Barta's bound for the XXZ model on a polyhedron of 16 triangles and 6 quadrilaterals

For 16 spins 1/2, H = Σ (−SᵢˣSⱼˣ − SᵢʸSⱼʸ − 0.5 SᵢᶻSⱼᶻ) over 36 bonds: the path 1–2–…–16, 1–3, 1–4, 1–15, 2–8, 2–15, 3–8, 4–6, 4–13, 4–16, 5–7, 5–12, 6–8, 7–12, 8–10, 9–11, 9–12, 10–15, 11–15, 12–14, 13–16, 14–16. Bound the lowest energy E with total Sᶻ = 0, and the step from E to the lowest energy with Sᶻ = 1.

Bounds are rounded outwards (lower ones down, upper ones up) unless marked “about”, and the stars' minima are rounded down. Errors and the step's range come from the printed bounds.

Every exchange element is −1/2, though the graph has odd loops, so E ≥ min Hψ/ψ for any ψ > 0 on the 12,870 configurations with 8 spins down. If a counts antiparallel bonds, ψ = 1 has Hψ/ψ = −4.5 − 0.25a. As a is at most 24 and averages 36×2×8×8/(16×15) = 96/5, −10.5 ≤ E ≤ −9.300.

Take ψ = tᵃ with t = 1.04. Exchanging an antiparallel bond's spins adds −½t^(the change in a) to the diagonal energy. The worst configuration at each a:
a | configurations | down spins of the worst | Hψ/ψ
24 | 696 | {1,2,4,6,9,10,12,14} | 1.5 − ½(8 + 16t⁻²) ≥ −9.897
22 | 2808 | {1,2,4,6,9,10,12,13} | 1 − ½(4t² + 10 + 8t⁻²) ≥ −9.862
20 | 3540 | {1,2,4,5,9,10,12,13} | 0.5 − ½(10t² + 8 + 2t⁻²) ≥ −9.833
18 | 3336 | {1,3,4,5,9,10,12,13} | −½(3t⁴ + 11t² + 3 + t⁻²) ≥ −9.666
16 | 1692 | {1,3,4,5,9,11,12,13} | −0.5 − ½(8t⁴ + 8t²) ≥ −9.506
14 | 576 | {1,3,4,5,6,8,9,10} | −1 − ½(2t⁶ + 4t⁴ + 6t² + 2) ≥ −8.850
12 | 216 | {1…6,8,9} | −1.5 − ½(4t⁶ + 2t⁴ + 4t² + 2) ≥ −8.364
8 | 6 | {1…8} | −2.5 − ½(8t⁶) ≥ −7.562
So E ≥ −9.897. Raising t worsens the row a = 20, and lowering it a = 24. Numerically, those values of a hold 31% and 10% of the true state's weight.

For comparison, a star of d bonds with Sᶻ = m has its lowest level at −Δ/4 − ½√((d+1)²/4 + (Δ² − 1)m²) if |m| ≤ (d − 1)/2, where Δ = −0.5 is the zz coupling. Its polarized states, at Δd/4, lie higher. H is half the sum of the stars of 4 and 6 bonds around every site, with the minima 0.125 − ½√(2.5² − 0.75×0.5²) and 0.125 − ½√(3.5² − 0.75×0.5²), so E ≥ ½(−12×1.107 − 4×1.612) = −9.866.

The eigenvector certifies −9.44312 ≤ E ≤ −9.44311. Barta's and Rayleigh's bounds, each optimized, with parameters counted after symmetry and errors relative to that upper end:
  tᵃ (1 parameter): −9.857 (4.4%) and −9.417 (0.28%)
  a factor per bond (2 parameters): −9.813 (3.9%) and −9.430 (0.14%)
  + pairs at distance 2 (7 parameters, 0.1 s): −9.506 (0.67%) and −9.44296 (0.0016%)
  + all pairs (7 parameters): −9.506 (0.67%) and −9.44296 (0.0016%)
Rayleigh's best t is about 1.071, and at its unrounded value Barta's bound is about −10.3.

With 7 spins down, such functions give [−9.414, −9.36447]. So by them alone the step lies between −9.414 + 9.44296 = 0.02896 and −9.36447 + 9.506 = 0.14153. That sector's eigenvector certifies [−9.36463, −9.36462], and the two eigenvectors narrow the difference to [0.07848, 0.0785].